Consistent marginals for the spin-½ Heisenberg diamond chain

Each cell n ∈ ℤ has spins aₙ, bₙ and cₙ of length ½ (ħ = 1), and

H = Σₙ [aₙ·bₙ + aₙ·cₙ + bₙ·aₙ₊₁ + cₙ·aₙ₊₁ − 2 bₙ·cₙ].

Bound the ground-state energy per cell, e, by requiring a cluster's density matrix to look translation invariant.

Gaps and percentages come from the printed, rounded numbers, unless stated otherwise.

On the consecutive sites b₁, c₁, a₂, b₂, c₂, a₃, b₃ (written b₁…b₃), sharing each term equally among its copies gives

K = (1/2) (a₂·b₂ + a₃·b₃ + b₁·a₂ + b₂·a₃ + c₁·a₂ + c₂·a₃) + a₂·c₂ − b₁·c₁ − b₂·c₂,

whose translates add up to H. The sectors of K begin at −1.897 for total spin ½ (14 multiplets), −2.05942 for 3/2 (14), −1.177 for 5/2 (6) and 0.5 for 7/2 (1). So e ≥ −2.0595 (bounds are verified and rounded outwards). Averaged over translations, the true state has the same reduced density matrix (marginal) on b₁…b₂ and b₂…b₃, and minimizing ⟨K⟩ under that condition raises the bound to −1.9806. To see what matters, each row below requires one more operator to have the same mean on all its copies in the cluster. Each was picked for its gain and simplicity, from up to 13 tried at that step.

operator | copies' means in the previous optimal density matrix | e ≥ | part of the full gain so far | lost if only this row is dropped (from unrounded values)
bₙ·aₙ₊₁ | −0.31, −0.42 | −2.0510 | 11% | 71%
aₙ·bₙ | −0.34, −0.51 | −2.0282 | 40% | 80%
cₙ·aₙ₊₁ | −0.30, −0.43 | −1.9973 | 79% | 55%
bₙ·bₙ₊₁ | 0.248, 0.225 | −1.9842 | 95% | 4%
cₙ·bₙ₊₁ | 0.240, 0.228 | −1.9814 | 99% | 4%

The multipliers of these conditions add terms that cancel between translates. Rounded, they give the certificate

K′ = 1.05 a₂·b₂ − 0.05 a₃·b₃ + a₂·c₂ + b₁·a₂ + 0.95 c₁·a₂ + 0.05 c₂·a₃ − b₁·c₁ − b₂·c₂ + 0.45 b₁·b₂ − 0.45 b₂·b₃ + 0.4 c₁·b₂ − 0.4 c₂·b₃.

The sectors of K′ begin at −1.959 for total spin ½, −1.9837 for 3/2, −1.9838 for 5/2 and 0.5 for 7/2. So e ≥ −1.9838. The last row's −1.9814 uses the multipliers before rounding, and the full −1.9806 uses all the conditions, in separate certificates.

Matrix-product states of bond dimension χ give e ≤ −1.807 (χ = 2), −1.9537 (χ = 4) and −1.9540 (χ = 8 to 32). The best product state found has −1.5000, so the correlation energy is about 0.4540. The table's three lower bounds impose no condition, equal means for the terms of H, and equal marginals. The gap from the third to −1.9540 is given relative to the correlation energy.

best cluster tried of each length | states | no condition | terms of H | marginals | gap | time
a₁…a₂ | 16 | −2.5 | −2.5 | −2.5 | 120% | 0.04 s
b₁…c₂ | 32 | −2 | −2 | −2 | 10% | 0.03 s
a₁…c₂ | 64 | −2.124 | −2 | −2 | 10% | 0.08 s
b₁…b₃ | 128 | −2.0595 | −1.9973 | −1.9806 | 5.9% | 0.06 s
a₁…b₃ | 256 | −2.122 | −1.997 | −1.974 | 4.4% | 0.1 s
a₁…c₃ | 512 | −2.059 | −1.976 | −1.9626 | 1.9% | 0.2 s
b₁…b₄ | 1024 | −2.017 | −1.975 | −1.9574 | 0.75% | 0.4 s
b₁…c₄ | 2048 | −1.971 | −1.967 | −1.9562 | 0.48% | 1 s
a₁…c₄ | 4096 | −2.0282 | −1.967 | −1.9561 | 0.46% | 9 s

Hence −1.9561 ≤ e ≤ −1.9540. The lower bound comes from the marginals on a₁…c₄, by a separate certificate that is not printed. On a₁…c₄, operators outside H close 84% of the gap left at −1.967.

uncertified mean | optimum on 7 spins | on 12 | trial state
aₙ·bₙ | −0.362 | −0.364 | −0.364
aₙ·cₙ | −0.362 | −0.364 | −0.364
bₙ·aₙ₊₁ | −0.382 | −0.364 | −0.364
cₙ·aₙ₊₁ | −0.375 | −0.364 | −0.364
bₙ·cₙ | 0.250 | 0.250 | 0.250
bₙ·bₙ₊₁ | 0.233 | 0.217 | 0.214
cₙ·bₙ₊₁ | 0.234 | 0.217 | 0.214

With coefficient g on O = bₙ·cₙ, equal marginals within b₁…b₄ and freshly optimized trial states with χ ≤ 16 give:

g | e ≥ | e ≤ | product state | gap | ⟨O⟩ at the optimum | in the trial state
−0.5 | −1.5825 | −1.5790 | −1.1250 | 0.77% | 0.250 | 0.250
−1 | −1.7075 | −1.7040 | −1.2500 | 0.77% | 0.250 | 0.250
−2 | −1.9574 | −1.9540 | −1.5000 | 0.75% | 0.250 | 0.250
−3 | −2.2074 | −2.2040 | −1.7500 | 0.75% | 0.250 | 0.250
−4 | −2.4574 | −2.4540 | −2.0000 | 0.75% | 0.250 | 0.250